A moment bootstrap for the Hubbard model on the anisotropic triangular lattice at n = 1/4

Spin-½ electrons move on an infinite two-dimensional lattice. The bond vectors, in the lattice basis, are of two types:
  α (sides): (1,0), (0,1), with t = 1
  β (one diagonal): (1,1), with t = 0.8
Each site has six bonds.

  H = −Σ_bonds t T_ij + Σ_sites U d_i,

with T_ij = Σ_σ (c†_iσ c_jσ + h.c.), n_i = n_i↑ + n_i↓ and d_i = n_i↑ n_i↓. Here U = 2. There are n = 1/4 electrons per site, and e is the ground-state energy per site. Which families of operators raise the lower bound on e most?

Bounds on e are rounded outwards (lower ones down, upper ones up), and a tiny safety margin can shift even round values. Gaps and percentages come from the rounded bounds.

For any operators O_a, the matrix ⟨O_a† O_b⟩ is positive semidefinite. The expectation values (moments) of a ground state averaged over the symmetries of H obey this. So the least energy of all symmetric moments that do, and that have the given density, is a lower bound, which a sum of squares certifies. Sites are named by position, so 10 is the site at (1,0). The equation of motion
  [c↑(11), H] = −0.8 [c↑(00) + c↑(22)] − [c↑(01) + c↑(10) + c↑(12) + c↑(21)] + 2 n↓(11) c↑(11)
suggests which O to try.

Positive density matrices on single bonds, kept throughout, give e ≥ −1.40001. At that optimum the amplitudes g = ⟨c†_i↑ c_j↑⟩ around a site have Σg² = 6 × 0.125² ≈ 0.094, within Pauli's limit ⟨n↑⟩(1 − ⟨n↑⟩) = 0.125 × 0.875 ≈ 0.109. Operators are taken from windows: those of radius 0 to 2, counted in bonds, around the sites 00 01 11 hold 3, 12 and 27 sites. Taking as O every c_i and c†_i in the largest window gives −1.16370. That optimum has Σg² = 4 × 0.105² + 2 × 0.102² ≈ 0.065. The site is empty, spin up, spin down or doubly occupied with probabilities 0.750, 0.125, 0.125 and 0, for which Cauchy–Schwarz allows 0.125(√0.750 + √0)² ≈ 0.094. Adding b_iσ = (2n_i,−σ − 1)c_iσ gives −1.14236. With windows of radius 0, 1 and 2 this bound is −1.40001, −1.20568 and −1.14236.

Upper bounds come from trial states. Uncorrelated sites, filled at random so as to minimize just the on-site terms, have energy 0. A Hartree–Fock state with no appreciable local spins and about equal densities on all sites gives e ≤ −1.07509. Separate strips holding 5/6 of the bonds, in matrix-product states of bond dimension 50, give e ≤ −0.96519. A gap is the distance from a lower bound to −1.07509, relative to the energy 1.07509 gained over the uncorrelated sites.

Each round now tries every remaining family and keeps the best. One-site operators fill the window of radius 1, and the others that of radius 0, which has 3 bonds. Here a pair i, j is a bond; a triple i, j, k is any three connected sites; ñ_i = n_i − 1; S is the spin. Adjoints and all spin components are included. The 4-site ρ is the density matrix of the sites 00 01 10 11. A ground state also has ⟨[H, O]⟩ = 0, which is tried for number-conserving O of low degree whose equation needs no new moments. Each entry is the rise of the rounded lower bound, in percent of the distance 0.06727 from −1.14236 to the upper bound, and 0 stands for anything under 0.05.
family | new moments at first | round 1 | round 2 | round 3 | round 4 | round 5 | round 6
{n_i, n_i², S_i, c†_i c_j} | 68 | 0 | 0 | 0 | 0 | 0 | 0
{c_i c_i, c_i c_j} | 23 | 0 | 0 | 0 | 0 | 0 | 0
ñ_i c_j | 89 | 0.1 | 0.3 | 0.9 | kept | kept | kept
S_i c_j | 90 | 1.3 | 0.8 | kept | kept | kept | kept
c†_i c_j c_j | 92 | 0.4 | 0 | 0 | 0 | 0.2 | kept
S_i S_j | 2 | 0 | 0 | 0 | 0 | 0 | 0
S_i b_j | 90 | 1.5 | kept | kept | kept | kept | kept
c†_i c_j c_k | 157 | 0 | 0 | 0.1 | 0.2 | 0.1 | 0.1
c_i c_j c_k | 3 | 0 | 0 | 0 | 0 | 0 | 0
4-site ρ | 283 | 0.3 | 0.3 | 0.2 | 0.2 | kept | kept
⟨[H, O]⟩ = 0 | 0 | no equations | no equations | no equations | no equations | no equations | 0.1
Once S_i c_j is in, the gain from ñ_i c_j grows from 0.3% to 0.9%.

In the ladder each row adds to those above it. The last columns are some uncertified means at one optimum. Sums and limits use their unrounded values.
added | moments | largest matrix | seconds for this solve alone | lower bound | gap | d_i | T_ij on α | T_ij on β | S_i·S_j on α | S_i·S_j on β | Σg² | its Cauchy–Schwarz limit
bonds only | 18 | 4 | <0.1 | −1.40001 | 30% | 0.000 | 0.500 | 0.500 | 0.000 | 0.000 | 0.094 | 0.094
c_i | 42 | 27 | <0.1 | −1.16370 | 8.2% | 0.000 | 0.418 | 0.409 | −0.007 | −0.007 | 0.065 | 0.094
b_i | 90 | 54 | 0.1 | −1.14236 | 6.3% | 0.007 | 0.416 | 0.406 | −0.031 | −0.035 | 0.064 | 0.107
S_i b_j | 180 | 60 | 0.2 | −1.14135 | 6.2% | 0.008 | 0.416 | 0.407 | −0.020 | −0.017 | 0.064 | 0.108
S_i c_j | 265 | 66 | 0.2 | −1.14082 | 6.1% | 0.008 | 0.416 | 0.407 | −0.020 | −0.016 | 0.064 | 0.108
ñ_i c_j | 354 | 72 | 0.4 | −1.14021 | 6.1% | 0.009 | 0.416 | 0.407 | −0.017 | −0.015 | 0.064 | 0.108
4-site ρ | 600 | 72 | 0.9 | −1.14005 | 6.0% | 0.009 | 0.416 | 0.407 | −0.017 | −0.016 | 0.064 | 0.108
c†_i c_j c_j | 677 | 78 | 1 | −1.13991 | 6.0% | 0.009 | 0.416 | 0.408 | −0.016 | −0.016 | 0.064 | 0.108
c†_i c_j c_k | 815 | 84 | 2 | −1.13981 | 6.0% | 0.009 | 0.416 | 0.408 | −0.016 | −0.016 | 0.064 | 0.108
all the others at once | 885 | 84 | 2 | −1.13945 | 6.0% | 0.009 | 0.416 | 0.407 | −0.015 | −0.015 | 0.064 | 0.108

From the bound −1.13981 after round 6, leaving out c_i costs 0.16611; b_i costs 0.00587; S_i c_j costs 0.00048; ñ_i c_j costs 0.00034; 4-site ρ costs 0.00023; c†_i c_j c_j costs 0.00014; S_i b_j costs 0.00011; c†_i c_j c_k costs 0.00010.

The gap 0.06436 of the best bound splits among the terms of H by the difference of their uncertified means:
term | coefficient per site | mean in the bound | in the best trial state | part of the gap
d_i | 2 | 0.00922 | 0.01562 | 0.0128
T_ij on α bonds | −2 | 0.41615 | 0.39832 | 0.0357
T_ij on β bonds | −0.8 | 0.40699 | 0.38713 | 0.0159

Result: −1.13945 ≤ e ≤ −1.07509, a gap of 6.0%.